Error bounds on the valence s population of C in CSe

CSe has a bond of 1.68 Å, with z pointing from C to Se. Ĥ is the Coulomb Hamiltonian of 10 electrons (30 more are frozen) in 8 orbitals: 8σ² 9σ² 10σ² 4π⁴ of Hartree–Fock (RHF) in cc-pVTZ, and the 3 virtual combinations closest to the STO-3G space. Its rounded integrals define a finite-basis problem, not the continuum one. Energies are in mEh, with totals counted from E(RHF) = −2437.669 Eh. The Fock levels are 8σ −1037 (60% on Se), 9σ −678 (59% on Se), 10σ −451 (71% on C), 4π −423 (74% on Se), 5π 126 (74% on C) and 11σ 458 (52% on Se). Percentages are uncertified weights of orbitals on atoms and, below, of vectors in excitations i → a of the RHF determinant (only the largest are listed).

ψ is the lowest of 328 ¹A₁ states (in C₂v), and A is the valence s population of C, the number of electrons in that atomic orbital. Operators are projected on these states. Atomic orbitals are the valence STO-3G functions, projected on the active orbitals and Löwdin-orthogonalized. Enclose ⟨A⟩ in ψ from the means E, a and standard deviations σ, Δ of Ĥ, A in trial states φ: configuration interaction truncated by excitation rank. A sharp floor under the second level may be used. Bounds are rounded outwards. Widths are taken from the printed bounds; other table entries, intermediate steps and diagnostics use unrounded values.

As an exception, ratios quoted in the text come from the printed numbers. Bounds on sin θ are rounded up, and the worst-case cos θ down.

The one-electron matrix of A has the rounded eigenvalues 0 (×7), 1. Filling the unrounded ones from either end with 5 pairs gives A₋ = 0 ≤ A ≤ A₊ = 2. Shell by shell, RHF gives 2×0.3081 (8σ) + 2×0.3905 (9σ) + 2×0.1731 (10σ) ≈ 1.743. The determinant's Δ² = 2×0.224² (9σ → 11σ) + 2×0.199² (8σ → 11σ) + 2×0.149² (10σ → 11σ) ≈ 0.473², and its σ² = 357² is 31% 4π² → 5π², 23% 10σ 4π → 5π 11σ and 12% 8σ 4π → 5π 11σ. The second ¹A₁ level (89% 4π → 5π), rounded down, is β = 130. A verified Cholesky factorization of Ĥ − β plus a rank-one term proves that only ψ lies below it (this step needs the whole matrix, and is not timed below).

Write ψ = φ cos θ + χ sin θ, with χ ⊥ φ. Any admixture of levels above β adds to the spread of φ's energy, so (Temple, Eckart) tan θ ≤ σ/(β − E), which for CISD is 147.3/(130 + 91.2): at worst, sin θ = 0.5543 and cos θ = 0.8323. If B ⪰ 0 has mean b in φ, Cauchy–Schwarz gives ⟨B⟩ ≥ ⟨ψ|B|φ⟩²/b ≥ (b cos θ − Δ sin θ)²/b for a positive bracket (Weinhold). Here a = 1.734 and Δ = 0.4905. For B = A the bracket is 1.734×0.8323 − 0.4905×0.5543 = 1.171, so ⟨A⟩ ≥ 1.171²/1.734 ≈ 0.79. For B = 2 − A the bracket is 0.266×0.8323 − 0.4905×0.5543 = −0.050, which adds nothing to A₊.

The same steps for each trial state, with the milliseconds taken to find it, give:
φ | dimension | ms | E | σ | a | Δ | sin θ ≤ | lower | upper
RHF | 1 | <0.1 | 0.0 | 357 | 1.743 | 0.473 | 0.940 | 0.01 | A₊
CISD | 44 | 0.2 | −91.2 | 147 | 1.734 | 0.491 | 0.555 | 0.79 | A₊
CISDT | 127 | 0.6 | −96.2 | 101 | 1.735 | 0.491 | 0.410 | 1.10 | A₊
CISDTQ | 251 | 2 | −100.5 | 44.9 | 1.733 | 0.495 | 0.192 | 1.48 | 1.90
CISDTQ5 | 309 | 4 | −101.2 | 9.56 | 1.733 | 0.494 | 0.0414 | 1.689 | 1.774

Every interval contains the RHF value, 1.7434, so the direction of the correlation shift is not decided. The width at CISDTQ5 is 8.5 times 0.0100, the distance from RHF's 1.7434 to the uncertified true 1.7334.

Diagonalization (uncertified) gives E₀ = −101.21 and ⟨A⟩ = 1.7334, and locates the slack. For some of the trial states, the table compares the bound on sin θ that an exact E₀ would allow with the true value, and then shows what the error χ is made of and how much it changes ⟨A⟩:
φ | E − E₀ | Eckart's √((E − E₀)/(β − E₀)) | true sin θ | χ | unsigned cosine of χ and (A − a)φ | linear term, sin 2θ ⟨χ, Aφ⟩ | ⟨A⟩ − a
CISD | 10 | 0.21 | 0.081 | 43% triples | 0.017 | 0.0014 | −0.0010
CISDT | 5.0 | 0.15 | 0.055 | 77% quadruples | 0.0085 | −0.00046 | −0.0014
CISDTQ | 0.71 | 0.056 | 0.018 | 84% 5-fold excitations | 0.020 | 0.00035 | 0.00037
CISDTQ5 | 0.030 | 0.012 | 0.0032 | 97% 6-fold excitations | 0.016 | −5.3×10⁻⁵ | −6.7×10⁻⁵

At CISDT, the bound on sin θ is 7.5 times the truth: it allows for an error only 231 above E₀, while the root-mean-square excitation is 1830. For CISDT, (A − a)φ is 78% singles and χ mainly quadruples, and taking the two as parallel overstates the linear term 120-fold.

With CISDTQ5's sin θ ≤ 0.0414, other observables are bounded too:
observable | range | RHF | a | Δ | lower | upper
C–Se midpoint density, the density of all electrons halfway between those nuclei (in a₀⁻³) | [0.017, 0.241] | 0.2392 | 0.2372 | 0.0211 | 0.2351 | 0.2388
dipole moment μ_z, Σqz over all charges q, about the centre of nuclear charge (in D) | [−20.3, 37.2] | 1.7 | 2.4 | 6.31 | 1.8 | 3.0

Varying C–Se, with new orbitals, CISDTQ5 gives:
C–Se | β − E | σ | sin θ ≤ | range | a | Δ | lower | upper
1.50 Å | 295 | 8.72 | 0.0296 | [0, 2] | 1.635 | 0.553 | 1.601 | 1.668
1.68 Å | 231 | 9.56 | 0.0414 | [0, 2] | 1.733 | 0.494 | 1.689 | 1.774
2.00 Å | 141 | 17.3 | 0.122 | [0, 2] | 1.85 | 0.407 | 1.72 | 1.94
2.30 Å | 83 | 21.2 | 0.248 | [0, 2] | 1.90 | 0.359 | 1.61 | A₊
2.70 Å | 29 | 8.75 | 0.286 | [0, 2] | 1.94 | 0.324 | 1.60 | A₊